Relaxation rate of a birth–death process with mate-limited reproduction

A count n = 0, 1, 2, … rises by one at rate b(n) = 16 + n²/(n + 2) (inflow + mate-limited reproduction) and falls by one at rate d(n) = 4n (decay). Bound the generator's gap Δ, with no cut-off on n.

Bounds are rounded outwards (lower ones down, upper ones up), and the constant B in Hardy's inequality is rounded up. Percentages come from the printed bounds.

For any observable f, the differences f(n+1) − f(n) decay under a tridiagonal matrix whose row n is −d(n), a(n) = b(n) + d(n+1), −b(n+1). Constants drop out, so its lowest level is Δ. A positive trial vector with successive ratios v(n) gives Chen's Barta-type bound Δ ≥ inf κ(n), κ = a(n) − d(n)/v(n−1) − b(n+1)v(n).
With v = 1, κ = (3n² + 15n + 22)/[(n + 2)(n + 3)], and runs 11/3, 10/3, 3.2, 47/15, 65/21, 43/14, …. Its infimum is the limit n → ∞, so Δ ≥ 3.

From π(n+1)/π(n) = b(n)/d(n+1), the equilibrium π runs 0.013, 0.051, 0.105, 0.148, 0.165, 0.154, 0.125, 0.092, 0.062, 0.038, 0.022, 0.012, 0.0065, 0.0033, …, with median 5. Hardy's inequality gives Δ ≥ 1/(4B), where B is the largest product of a tail's probability and the resistance Σ1/(πb) between it and the median. From the unrounded π, the largest on each side are 0.317 × 0.704 for n ≤ 3 and 0.147 × 1.23 for n ≥ 8. So Δ ≥ 1/(4 × 0.224) ≥ 1.11.

To force κ ≥ x, take p(n) = b(n+1)v(n) from the pivots p(n) = a(n) − x − b(n)d(n)/p(n−1):
n | b | d | a | p at x = 3.09, rounded down | at 3.11, up
0 | 16 | 0 | 20 | 16.91 | 16.89
1 | 49/3 | 4 | 73/3 | 17.37 | 17.36
2 | 17 | 8 | 29 | 18.08 | 18.06
3 | 17.8 | 12 | 33.8 | 18.89 | 18.87
4 | 56/3 | 16 | 116/3 | 19.76 | 19.73
5 | 137/7 | 20 | 305/7 | 20.67 | 20.63
6 | 20.5 | 24 | 48.5 | 21.6 | 21.55
7 | 193/9 | 28 | 481/9 | 22.55 | 22.48
8 | 22.4 | 32 | 58.4 | 23.52 | 23.41
9 | 257/11 | 36 | 697/11 | 24.51 | 24.33
10 | 73/3 | 40 | 205/3 | 25.53 | 25.22
11 | 329/13 | 44 | 953/13 | 26.6 | 26.05
12 | 184/7 | 48 | 548/7 | 27.76 | 26.75
13 | 409/15 | 52 | 1249/15 | 29.1 | 27.16
14 | 28.25 | 56 | 88.25 | 30.79 | 26.9
15 | 497/17 | 60 | 1585/17 | 33.17 | 24.92
16 | 272/9 | 64 | 884/9 | 36.81 | 17.5
17 | 593/19 | 68 | 1961/19 | 42.46 | −21.17
18 | 32.2 | 72 | 108.2 | – | –
As p(17) ≥ (5/4)b(18), continue with v = 5/4. Then κ(18 + j) − 3.09 ≥ (55j³ + 2861j² + 47846j + 252920)/[100(j + 20)(j + 21)] ≥ 0, so Δ ≥ 3.09. The pivot −21.17 shows that a finite block has a level at or below 3.11, so Δ ≤ 3.11.

The same two tests, with x optimized:
pivots kept | tail v | Δ ≥ | Δ ≤ | width over the best upper bound | seconds
4 | 51/50 | 3.017 | 8.08 | 163% | 0.07
7 | 51/50 | 3.042 | 4.76 | 55% | 0.06
11 | 51/50 | 3.085 | 3.41 | 10% | 0.08
14 | 51/50 | 3.0960 | 3.161 | 2.1% | 0.09
18 | 51/50 | 3.09836 | 3.1030 | 0.15% | 0.09
21 | 51/50 | 3.09850 | 3.09897 | 0.015% | 0.09
25 | 51/50 | 3.09852 | 3.09854 | <0.001% | 0.08

So 3.09852 ≤ Δ ≤ 3.09854, a width of under 0.001% of the upper bound. Hardy reaches 36% of that bound, and v = 1 reaches 97%. The test function n has ⟨b⟩/Var n ≈ 19.6/6.31, about 1.00 times that bound (uncertified).